Two bosons and an impurity in a one-dimensional trap

Two identical bosons A of mass 1 and an atom B of mass 2 move on a continuous line, each in a harmonic trap with ħ = ω = 1. Pairs repel by gδ(x − x′), with g(AA) = 2 and g(AB) = 3. E is the third level of odd parity of the internal motion, without the centre of mass's ½.

Bounds are rounded outwards (lower ones down, upper ones up). Gaps come from the printed numbers.

In mass-scaled coordinates this is a plane oscillator, where a pair of reduced mass μ makes a δ line of strength γ = g√μ: 2√(1/2) = 1.4142 for AA and 3√(2/3) = 2.4495 for AB. Each ordering fills a wedge of angle φ, with cos²φ = (1/2) × (2/3)/1² = 1/3 (54.736°) for AAB and cos²φ = (2/3) × (2/3)/2² = 1/9 (70.529°) for ABA. Free levels are 2, 4, 4, 6, 6, 6, 8, 8, …, and hard cores on all three pairs give 3 + 180°/54.736° in AAB, so 4 ≤ E ≤ 6.289.

In the free states with (3, 0) and (1, 2) quanta along and across AA, √π V = 1.4142 × [[1, 0], [0, 1/2]] + 2 × 2.4495 × [[7/27, −0.0642], [−0.0642, 11/18]] ≈ [[2.684, −0.315], [−0.315, 3.701]], with eigenvalues 2.594 and 3.791, so first order estimates 4 + 3.791/√π = 6.139.

Weinstein weakens each line by letting it act on only n Hermite modes. With G their free resolvent, each negative eigenvalue of 1/γ + G(ε) is a level lifted above ε. Take ε = 4.64 and the mode x exp(−x²/2), which leaves 3.14 for the motion across. On one line G = Γ(−1.32)/2Γ(−0.82) = −0.25173. Between lines whose directions differ by θ, √π G = Σⱼ C(2j, j) 4⁻ʲ cos²ʲ⁻¹θ (cos²θ − 2j sin²θ)/(2j + 2 − ε):
AA and AB, θ = 54.736°: √(1/3) × [−1/2.64 + (1/2)/0.64 − (7/24)/1.36 − (55/432)/3.36 − (175/3456)/5.36 + …], so the whole series gives G = 0.04461
AB and the other AB, θ = 180° − 70.529°: −√(1/9) × [−1/2.64 + (5/6)/0.64 − (31/216)/1.36 − (235/11664)/3.36 − 0.00263/5.36 + …], so G = −0.15256.
On AA and the normalized sum of the AB modes (whose coupling to AA gains √2), 1/γ + G = [[0.70711 − 0.25173, 0.06309], [0.06309, 0.40825 − 0.25173 − 0.15256]], with eigenvalues −0.0047 and 0.464. Of three free levels under 4.64, two can stay, so E ≥ 4.64. At 4.69, [[0.499, 0.036], [0.036, 0.064]] lifts zero of three, too few.

Rayleigh–Ritz with polynomials in each wedge's polar coordinates gives upper bounds. Gaps are relative to the shift from 4, about 1.28.
n | trial functions | lower | upper | gap | time
1 | hard cores | 4.64 | 6.29 | 129% | 70 ms
2 | 12 | 5.26 | 5.92 | 52% | 80 ms
4 | 40 | 5.27717 | 5.27741 | 0.019% | 90 ms
8 | 84 | 5.2772389 | 5.2772407 | 0.00014% | 0.14 s
16 | 180 | 5.27724047 | 5.27724061 | 1.1×10⁻⁵% | 0.26 s
So 5.27724047 ≤ E ≤ 5.27724061. Eight modes give 5.064 without AA (whose trial ⟨V⟩ is 0.131) and 4.487 without AB (whose trial ⟨V⟩ is 0.538).

The same methods enclose the other low levels of this symmetry.
level | free | bounds (lower at n = 8) | all cores hard
lowest | 2 | [3.059172, 3.059221] | 1 + 180°/54.736° ≈ 4.289 in AAB
second | 4 | [4.95556, 4.95573] | 1 + 360°/70.529° ≈ 6.104 in ABA
fourth | 6 | [6.355312, 6.355315] | 1 + 360°/54.736° ≈ 7.577 in AAB
fifth | 6 | [6.88246, 6.88287] | 3 + 360°/70.529° ≈ 8.104 in ABA
sixth | 6 | [7.215747, 7.215757] | 5 + 180°/54.736° ≈ 8.289 in AAB

Scaling all couplings:
g(AA), g(AB) | lower at n = 16 | upper
0.2, 0.3 | 4.2026073 | 4.2026074
1, 1.5 | 4.8194110 | 4.8194112
4, 6 | 5.6762570 | 5.6762573
20, 30 | 6.065897 | 6.065930